The scattering length of the tail 1/r⁶ + 4/r⁸ outside a hard core in the s wave, bounded by its Born series

In the continuum in three dimensions, H = −∇² + g v(r) (ħ = 1, mass ½), with v(r) = 1/r⁶ + 4/r⁸ outside a hard core at r = 1, where the wavefunction vanishes. At zero energy and ℓ = 0 the radial function R approaches 1 − a/r. How tightly do N Born terms confine a at g = −8.4 and g = 30, and what changes with ℓ = 1?

Bounds are rounded outwards (lower ones down, upper ones up), as is the limit on the eigenvalues x, but coefficients in formulas go to the nearest. Percentages, except shares of μ, come from the printed numbers.

Expand r R = Σ(−g)ⁿfₙ from the free solution f₀ = r − 1. Later orders are bounded and solve −fₙ₊₁″ = v fₙ with fₙ₊₁(1) = 0. Then a = 1 + m₀g − m₁g² + m₂g³ − …, with mₙ = fₙ₊₁(∞).

v f₀ = 1/r⁵ − 1/r⁶ + 4/r⁷ − 4/r⁸
f₁ = 1/14 − 1/(12r³) + 1/(20r⁴) − 2/(15r⁵) + 2/(21r⁶)
m₀ = 1/14 ≈ 0.07142857
v f₁ = 1/(14r⁶) + 2/(7r⁸) − 1/(12r⁹) + 1/(20r¹⁰) − 7/(15r¹¹) + 31/(105r¹²) − 8/(15r¹³) + 8/(21r¹⁴)
f₂ = 41477/7567560 − 1/(280r⁴) − 1/(147r⁶) + 1/(672r⁷) − 1/(1440r⁸) + 7/(1350r⁹) − 31/(11550r¹⁰) + 2/(495r¹¹) − 2/(819r¹²)
m₁ = 41477/7567560 ≈ 0.005480895
m₂ ≈ 0.0005013595, m₃ ≈ 0.00004702788, m₄ ≈ 4.432354×10⁻⁶, m₅ ≈ 4.181606×10⁻⁷, m₆ ≈ 3.945879×10⁻⁸

These are moments of a positive measure μ on the eigenvalues x of the Birman–Schwinger kernel K = √v (−∇²)⁻¹ √v, and a − 1 = ∫ g dμ/(1 + gx). Here Tr K = 61/420 ≈ 0.14524 and Tr K² = 11923/1261260 ≈ 0.0094532, which exceeds each x², so 0 < x < 1/10.2. For g > −10.2, Jensen's inequality for dμ shows that 1 + (g/14)/(1 + 41477g/540540) is below a for repulsion and above it for attraction. For x dμ it gives a ≤ 1 + g/14 − (41477g²/7567560)/(1 + 0.0914740g). For (1 − 10.2x)dμ, whose mean is (m₁ − 10.2m₂)/(m₀ − 10.2m₁) ≈ 0.0236435, it gives a ≥ 1 + 0.0204569g/(1 + 0.0236435g) + 0.0509717g/(1 + 5g/51). With m₀m₂ − m₁² ≈ 5.7712×10⁻⁶, m₀m₃ − m₁m₂ ≈ 6.1124×10⁻⁷ and m₁m₃ − m₂² ≈ 6.3936×10⁻⁹, the two-point Gauss rule sharpens the first formula to 1 + (g/14 + 0.00208423g²)/(1 + 0.105912g + 0.00110784g²). Decimals are shown rounded, while these formulas, the Born sums and the bounds use unrounded ones. The tables use such rules for N moments, fixing nodes at the ends of the range as needed (Radau, Lobatto), and gaps are relative to a − 1 as found by direct integration.

At g = −8.4 the sector has no bound state, since 8.4 < 10.2:
N | Born sum | lower | upper | gap
1 | 0.4000 | −2.40 | 0.40 | 116%
2 | 0.01327 | −1.80 | −0.68 | 46%
3 | −0.2839 | −1.65 | −1.26 | 16%
4 | −0.5180 | −1.56 | −1.4027 | 6.5%
5 | −0.7034 | −1.442 | −1.41146 | 1.3%
6 | −0.8503 | −1.4141 | −1.411948 | 0.089%
7 | −0.9667 | −1.412028 | −1.41196291 | 0.0027%
Direct integration (uncertified) gives −1.41196333, so the four-term sum misses by 37% and the Gauss rule by 0.38%.

At g = 30 the series diverges, its radius being below m₀/m₁ ≈ 13.03:
N | Born sum | lower | upper | gap
1 | 3.143 | 1.543 | 3.15 | 206%
2 | −1.790 | 1.648 | 1.892 | 31%
3 | 11.75 | 1.747 | 1.826 | 10%
4 | −26.35 | 1.7766 | 1.803 | 3.4%
5 | 81.36 | 1.7783 | 1.78225 | 0.51%
6 | −223.5 | 1.781488 | 1.78203 | 0.069%
7 | 639.5 | 1.781504 | 1.7815468 | 0.0055%
Direct integration (uncertified) gives 1.7815423, so the upper bound has 81% of the slack at N = 4.

With ℓ = 1, R approaches r − a/r², r²R = Σ(−g)ⁿfₙ, f₀ = r³ − 1 and −fₙ₊₁″ + 2fₙ₊₁′/r = v fₙ with fₙ₊₁(1) = 0:
v f₀ = 1/r³ + 4/r⁵ − 1/r⁶ − 4/r⁸
f₁ = 137/378 − 1/(4r) − 2/(9r³) + 1/(28r⁴) + 2/(27r⁶)
m₀ = 137/378 ≈ 0.3624339
v f₁ = 137/(378r⁶) − 1/(4r⁷) + 274/(189r⁸) − 11/(9r⁹) + 1/(28r¹⁰) − 8/(9r¹¹) + 41/(189r¹²) + 8/(27r¹⁴)
f₂ = 2364211/204324120 − 137/(10584r⁴) + 1/(160r⁵) − 137/(5103r⁶) + 11/(630r⁷) − 1/(2464r⁸) + 2/(243r⁹) − 41/(24570r¹⁰) − 2/(1215r¹²)
m₁ = 2364211/204324120 ≈ 0.01157089
m₂ ≈ 0.0006918508, m₃ ≈ 0.00004420036
Now Tr K = 83/756 ≈ 0.10979 and Tr K² = 471193/102162060 ≈ 0.0046122, so 0 < x < 1/14.7. For g > −14.7, 1 + 0.215400g/(1 + 0.00728223g) + 0.147034g/(1 + 10g/147) ≤ a ≤ 1 + 137g/378 − 0.0115709g²/(1 + 0.0597924g). At g = −8.4 that is −3.810 ≤ a ≤ −3.684, around the integrated −3.7547, a gap of 2.7% instead of 16%. The Gauss rule 1 + (137g/378 + 0.0132842g²)/(1 + 0.0685782g + 0.000280492g²) gives a ≤ −3.7485. Numerically, the largest x is 1/15.38 instead of 1/10.60, and its share of μ 44% instead of 78%.